Order of two Bloch levels at Γ in a simple cubic lattice with space group Pn3̄m

A particle in the infinite continuum has H = −∇² + V, with

V = 1.5 C₁ − 0.1 C₂
C₁ = cos x cos y cos z
C₂ = sin 3x sin y + sin 3x sin z + cyclic

Lengths are in units of a/2π and energies of (2πħ/a)²/2m, for a cube of side a. Reciprocal vectors G = (h, j, l) have integer entries, and |G|² = h² + j² + l².

At Bloch vector k = (0, 0, 0), sector A is odd under (x, y, z) → (−z + π, y, −x + π), (x + π, −y, z + π) and (x + π, y + π, −z). Sector B is even under (x, z, y) and (−y + π, −x + π, z), and odd under (−x, y + π, z + π). Bound their lowest levels, E_A and E_B, and Δ = E_B − E_A. “+ cyclic” adds the two images, under x → y → z → x, of all the terms before it in its sum.

Bounds are rounded outwards (lower ones down, upper ones up). Percentages, and bounds on Δ for this V, come from the printed numbers.

Term by term V ≥ −(1.5×1 + 0.1×6) = −2.1, and subdividing the cell proves V ≥ v = −1.51.

Sector A has symmetrized waves of kinetic energy 1, 5, 5, …, of which 22 are needed.

function | kinetic energy t | mean square
f₁ = sin x − sin z | 1 | 1
f₂ = cos 2x sin y − sin y cos 2z | 5 | 1/2
f₃ = cos 2x sin z − sin x cos 2z | 5 | 1/2
f₄ = sin x cos 2y − cos 2y sin z | 5 | 1/2
f₅ = sin 2x cos y cos z − cos x cos y sin 2z | 6 | 1/4
f₆ = sin 3x − sin 3z | 9 | 1
f₇ = cos 2x cos 2y sin z − sin x cos 2y cos 2z | 9 | 1/4
f₈ = sin 3x sin y sin z − sin x sin y sin 3z | 11 | 1/4
f₉ = sin 3x cos 2y − cos 2y sin 3z | 13 | 1/2
f₁₀ = sin 3x cos 2z − cos 2x sin 3z | 13 | 1/2
f₁₁ = cos 2x sin 3y − sin 3y cos 2z | 13 | 1/2
f₁₂ = cos 3x sin 2y cos z − cos x sin 2y cos 3z | 14 | 1/4
f₁₃ = cos 3x cos y sin 2z − sin 2x cos y cos 3z | 14 | 1/4
f₁₄ = cos 4x sin y − sin y cos 4z | 17 | 1/2
f₁₅ = cos 4x sin z − sin x cos 4z | 17 | 1/2
f₁₆ = sin 3x cos 2y cos 2z − cos 2x cos 2y sin 3z | 17 | 1/4
f₁₇ = sin 4x cos y cos z − cos x cos y sin 4z | 18 | 1/4
f₁₈ = sin 4x sin 2y sin 2z − sin 2x sin 2y sin 4z | 24 | 1/4
f₁₉ = sin 4x cos y cos 3z − cos 3x cos y sin 4z | 26 | 1/4
f₂₀ = cos 3x sin 4y cos z − cos x sin 4y cos 3z | 26 | 1/4
f₂₁ = cos 5x sin 2y cos z − cos x sin 2y cos 5z | 30 | 1/4
f₂₂ = cos 5x cos y sin 2z − sin 2x cos y cos 5z | 30 | 1/4

C₁f₁ = (1/2) f₅
C₂f₁ = (1/2) f₂ + (1/2) f₃ − (1/2) f₆ − f₈ + (1/2) f₁₀ − (1/2) f₁₁ − (1/2) f₁₄ − (1/2) f₁₅
Vf₁ = −0.05 f₂ − 0.05 f₃ + 0.75 f₅ + 0.05 f₆ + 0.1 f₈ − 0.05 f₁₀ + 0.05 f₁₁ + 0.05 f₁₄ + 0.05 f₁₅
C₁f₅ = (1/8) f₁ − (1/8) f₃ + (1/8) f₄ + (1/8) f₆ − (1/8) f₇ + (1/8) f₉ + (1/8) f₁₀ + (1/8) f₁₆
C₂f₅ = −(1/2) f₅ − (1/4) f₁₂ − (1/4) f₁₃ − (1/4) f₁₇ − (1/4) f₁₈ + (1/4) f₁₉ − (1/4) f₂₀ − (1/4) f₂₁ − (1/4) f₂₂
Vf₅ = 0.1875 f₁ − 0.1875 f₃ + 0.1875 f₄ + 0.05 f₅ + 0.1875 f₆ − 0.1875 f₇ + 0.1875 f₉ + 0.1875 f₁₀ + 0.025 f₁₂ + 0.025 f₁₃ + 0.1875 f₁₆ + 0.025 f₁₇ + 0.025 f₁₈ − 0.025 f₁₉ + 0.025 f₂₀ + 0.025 f₂₁ + 0.025 f₂₂

So f₁ has energy θ = 1, and squared couplings (after normalization) w₂ = 0.05²/2 = 0.00125, w₃ = 0.05²/2 = 0.00125, w₅ = 0.75²/4 = 0.140625, w₆ = 0.05² = 0.0025, w₈ = 0.1²/4 = 0.0025, w₁₀ = 0.05²/2 = 0.00125, w₁₁ = 0.05²/2 = 0.00125, w₁₄ = 0.05²/2 = 0.00125 and w₁₅ = 0.05²/2 = 0.00125. Orthogonal to f₁ and f₅, H ≥ t + v ≥ 5 − 1.51 = 3.49. So E = 0.9705 is a lower bound if the Schur complement of H − E on f₁ and f₅ is nonnegative. Each other function lowers that by at most the product of its couplings over t + v − E, which leaves [[a, b], [b, c]], with
a = 0.0295 − 0.0025/2.5195 − 0.0025/6.5195 − 0.0025/8.5195 − 0.0025/10.5195 − 0.0025/14.5195 ≥ 0.02742
c = 1.269875 − (9/256)/2.5195 − (45/1024)/6.5195 − (9/256)/10.5195 − 0.0003125/11.5195 − (9/1024)/14.5195 − (1/6400)/15.5195 − (1/6400)/21.5195 − 0.0003125/23.5195 − 0.0003125/27.5195 ≥ 1.24516
|b| = |0.1875 − 0.0046875/2.5195 − 0.009375/6.5195 + 0.0046875/10.5195| ≤ 0.18465
As a > 0 and ac ≥ b², E_A ≥ 0.9705. From above, f₁ + u f₅ has energy (1 + 0.375 u + 1.5125 u²)/(1 + 0.25 u²), and u = −0.15 gives E_A ≤ 0.9724.

Sector B starts at t = 1, 3, 5, …, of which 15 are needed.

function | t | mean square
g₁ = sin x + sin y + sin z | 1 | 3/2
g₂ = cos 2x sin y + cos 2x sin z + cyclic | 5 | 3/2
g₃ = sin 2x cos y cos z + cyclic | 6 | 3/8
g₄ = sin 3x + sin 3y + sin 3z | 9 | 3/2
g₅ = cos 2x cos 2y sin z + cyclic | 9 | 3/8
g₆ = sin 3x sin y sin z + cyclic | 11 | 3/8
g₇ = sin 2x sin 2y sin 2z | 12 | 1/8
g₈ = sin 3x cos 2y + sin 3x cos 2z + cyclic | 13 | 3/2
g₉ = cos 3x sin 2y cos z + cos 3x cos y sin 2z + cyclic | 14 | 3/4
g₁₀ = cos 4x sin y + cos 4x sin z + cyclic | 17 | 3/2
g₁₁ = sin 3x cos 2y cos 2z + cyclic | 17 | 3/8
g₁₂ = sin 4x cos y cos z + cyclic | 18 | 3/8
g₁₃ = sin 4x sin 2y sin 2z + cyclic | 24 | 3/8
g₁₄ = sin 4x cos 3y cos z + sin 4x cos y cos 3z + cyclic | 26 | 3/4
g₁₅ = cos 5x sin 2y cos z + cos 5x cos y sin 2z + cyclic | 30 | 3/4

C₁g₁ = (1/2) g₃
C₂g₁ = (1/2) g₂ + g₄ + 2 g₆ − (1/2) g₈ − (1/2) g₁₀
Vg₁ = −0.05 g₂ + 0.75 g₃ − 0.1 g₄ − 0.2 g₆ + 0.05 g₈ + 0.05 g₁₀
C₁g₃ = (1/8) g₁ + (1/8) g₂ + (1/8) g₄ + (1/8) g₅ + (1/8) g₈ + (1/8) g₁₁
C₂g₃ = g₃ + (3/2) g₇ − (1/4) g₉ + (1/2) g₁₂ + (1/2) g₁₃ − (1/4) g₁₄ − (1/4) g₁₅
Vg₃ = 0.1875 g₁ + 0.1875 g₂ − 0.1 g₃ + 0.1875 g₄ + 0.1875 g₅ − 0.15 g₇ + 0.1875 g₈ + 0.025 g₉ + 0.1875 g₁₁ − 0.05 g₁₂ − 0.05 g₁₃ + 0.025 g₁₄ + 0.025 g₁₅

Here θ = 1, and w₂ = 0.05² = 0.0025, w₃ = 0.75²/4 = 0.140625, w₄ = 0.1² = 0.01, w₆ = 0.2²/4 = 0.01, w₈ = 0.05² = 0.0025 and w₁₀ = 0.05² = 0.0025. Keeping g₁ and g₃, with E = 0.965 below 3 − 1.51:
a = 0.035 − 0.0025/2.525 − 0.01/6.525 − 0.01/8.525 − 0.0025/10.525 − 0.0025/14.525 ≥ 0.03089
c = 1.23375 − (9/256)/2.525 − (45/1024)/6.525 − 0.001875/9.525 − (9/256)/10.525 − 0.0003125/11.525 − (9/1024)/14.525 − 0.000625/15.525 − 0.000625/21.525 − 0.0003125/23.525 − 0.0003125/27.525 ≥ 1.20882
|b| = |0.1875 + 0.009375/2.525 + 0.01875/6.525 − 0.009375/10.525| ≤ 0.1932
As a > 0 and ac ≥ b², E_B ≥ 0.965. From above, g₁ + u g₃ has energy (1 + 0.375 u + 1.475 u²)/(1 + 0.25 u²), and u = −0.15 gives E_B ≤ 0.9715.

So far −0.0074 ≤ Δ ≤ 0.001, which leaves the order open. Now let P project on a sector's n functions of least kinetic energy, listed above or not. Ritz's upper bound ignores the rest. Schur's lower bound keeps the couplings to them, but lowers V to −1.51 among them. Aronszajn's lowers W = V + 1.51 ≥ 0 to WP(PWP)⁻¹PW, and also bounds the second level, which Temple's inequality needs.

sector | n | Ritz (upper) | Schur | Aronszajn | Temple | (upper − best lower)/splitting | time
A | 1 | 1.000 | 0.958 | 0.959 | 0.938 | 955% | 2 ms
A | 4 | 1.000 | 0.958 | 0.960 | 0.956 | 932% | 2 ms
A | 11 | 0.97114 | 0.97094 | 0.97094 | 0.97042 | 4.7% | 3 ms
A | 25 | 0.9709668 | 0.9709655 | 0.9709655 | 0.9709587 | 0.030% | 4 ms
A | 56 | 0.97096562 | 0.97096560 | 0.97096560 | 0.97096554 | 0.00047% | 8 ms
B | 1 | 1.000 | 0.956 | 0.957 | 0.656 | 1002% | 3 ms
B | 3 | 1.000 | 0.955 | 0.957 | 0.914 | 1002% | 3 ms
B | 7 | 0.96689 | 0.96665 | 0.96665 | 0.96529 | 5.6% | 3 ms
B | 16 | 0.9666773 | 0.9666744 | 0.9666744 | 0.9666450 | 0.068% | 3 ms
B | 36 | 0.96667457 | 0.96667456 | 0.96667456 | 0.96667453 | 0.00023% | 5 ms

Hence −0.00429106 ≤ Δ ≤ −0.00429103, and B is lower. Among all the levels at this k (uncertified), E_A is shared by bands 6 and 7 and E_B is band 5.

First-order perturbation theory gives Δ = 0, missing the splitting. Second order gives 1 − 0.0025/4 − 0.140625/5 − 0.0025/8 − 0.0025/10 − 0.0025/12 − 0.0025/16 ≈ 0.97032 for A, which is provably too low, by about 15% of |Δ|. For B it gives 1 − 0.0025/4 − 0.140625/5 − 0.01/8 − 0.01/10 − 0.0025/12 − 0.0025/16 ≈ 0.96864, which is provably too high, by about 46% of |Δ|.

With λV in place of V, the two unrounded second-order sums predict Δ ≈ −0.0016875 λ².

λ | predicted | certified Δ
−1 | −0.00169 | [0.000847, 0.000848]
0.25 | −0.000105 | [−0.000146, −0.000145]
0.5 | −0.000422 | [−0.000745, −0.000744]
1 | −0.00169 | [−0.00430, −0.00429]
2 | −0.00675 | [−0.0280, −0.0279]
4 | −0.0270 | [−0.196, −0.195]